Making a bootstrap see the offset charge of a loop of three Josephson junctions

Superconducting islands 1 and 2 and the ground, 0, are joined by the junctions 1–0, 1–2 (flux phase π) and 2–0. A junction of the default area, 1, has capacitance C and Josephson energy 0.5, in units of e²/2C. A further capacitance C joins 1–0. H = 4(n − g)ᵀc⁻¹(n − g) + V, where c is the capacitance matrix in units of C, nⱼ = −i ∂/∂φⱼ counts Cooper pairs, with no cut-off, the offset charges are g = (0.5, 0.5), and
  V = −0.5 cos φ₁ − 0.5 cos φ₂ + 0.5 cos(φ₁ − φ₂).
Bound the ground energy E₀.

Bounds, including those on the charging energy, ε and the shift, are rounded outwards (lower ones down, upper ones up). Gaps and percentages come from the printed numbers.

Here c = [3, −1; −1, 2], so the charging energy at g = 0 is 1.6n₁² + 1.6n₁n₂ + 2.4n₂². With the offsets it is 1.6n₁² + 1.6n₁n₂ + 2.4n₂² − 2.4n₁ − 3.2n₂ + 1.4. With uⱼ = exp(iφⱼ), n − g has the same commutators as n, so squares alone can't prove more than the ground energy at g = 0. But charges are integers, which makes each of these products P nonnegative:
  n₁(n₁ − 1), n₂(n₂ − 1), (n₁ + n₂ − 1)(n₁ + n₂ − 2), (n₁ − n₂)(n₁ − n₂ − 1)

Subtracting
  0.6n₁(n₁ − 1) + 1.4n₂(n₂ − 1)
leaves the charging energy n₁² + 1.6n₁n₂ + n₂² − 1.8n₁ − 1.8n₂ + 1.4, which is at least 0.5 for all real n. Its offset can only raise the energy, so E₀ ≥ 0.5 + min ε, where ε is the local energy of any exp F under n₁² + 1.6n₁n₂ + n₂² + V. Take
  F = 0.34 cos φ₁ + 0.34 cos φ₂ − 0.51 cos(φ₁ − φ₂)
  ∂₁F = −0.34 sin φ₁ + 0.51 sin(φ₁ − φ₂)
  ∂₂F = −0.34 sin φ₂ − 0.51 sin(φ₁ − φ₂)
  ε = −0.16762 − 0.12532 cos φ₁ − 0.12532 cos φ₂ + 0.0578 cos 2φ₁ + 0.09248 cos(φ₁ + φ₂) + 0.20352 cos(φ₁ − φ₂) + 0.0578 cos 2φ₂ − 0.03468 cos(2φ₁ − φ₂) − 0.03468 cos(φ₁ − 2φ₂) + 0.05202 cos(2φ₁ − 2φ₂)
A sum of squares proves ε ≥ −0.35, so E₀ ≥ 0.15. On the charge states (−1, 1), (0, 1), (1, −1), (1, 0), (2, 0),
  H = [3, −0.25, 0, 0, 0; −0.25, 0.6, 0, 0.25, 0; 0, 0, 4.6, −0.25, 0; 0, 0.25, −0.25, 0.6, −0.25; 0, 0, 0, −0.25, 3],
and the vector (−0.09, −0.97, 0.06, 1, 0.09) gives E₀ ≤ 0.320.

Level L imposes ⟨O†O⟩ ≥ 0 on products of up to L of V's exponentials, or up to L − 1 and one charge, and ⟨O†PO⟩ ≥ 0 on products of up to L − 1. The duals are checked exactly. The gap is the distance to the best upper bound, relative to the shift E₀(g) − E₀(0) ≈ 0.445.

L | free moments | lower bound without P | with P | gap | seconds
1 | 20 | −0.23 | 0.14 | 0.37 | 0.02
2 | 98 | −0.1428 | 0.3011 | 0.0042 | 0.3
3 | 248 | −0.141694 | 0.302918 | 6.7×10⁻⁵ | 5

A trial state with all |nⱼ| ≤ 15 gives E₀ ≤ 0.302948. At g = 0, the last bound without P and a similar trial state put E₀(0) in [−0.141694, −0.141674], so the shift lies in [0.444592, 0.444642]. At level 2 the heaviest term with P is about 1.3 O†PO, with P = n₂(n₂ − 1) and O ≈ 1 + 0.1u₁ − 0.1u₂ − 0.1u₂⁻¹ + 0.1u₁⁻¹, rounded to tenths and without any smaller terms.

kept at level 2 (selected cases) | lower bound | part of the full gain
no P | −0.1428 | 0%
only ⟨P⟩ ≥ 0 | 0.2137 | 80.3%
only single islands' P | 0.3011 | 100%
only P = n₁(n₁ − 1) | 0.0676 | 47.4%
only P = n₂(n₂ − 1) | 0.2236 | 82.5%
only P = (n₁ + n₂ − 1)(n₁ + n₂ − 2) | −0.1428 | 0%
everything | 0.3011 | 100%

The last optimum without P has ⟨n⟩ = g, and its least ⟨P⟩ is ⟨n₂(n₂ − 1)⟩ = −0.23, which no integer charge allows.

As the first offset varies, with the products P shifted to follow it:

g₁ | E₀, from level 2 and a trial state
0 | [0.3011, 0.3030]
0.1 | [0.2946, 0.2973]
0.2 | [0.2850, 0.2890]
0.3 | [0.2850, 0.2890]
0.4 | [0.2946, 0.2973]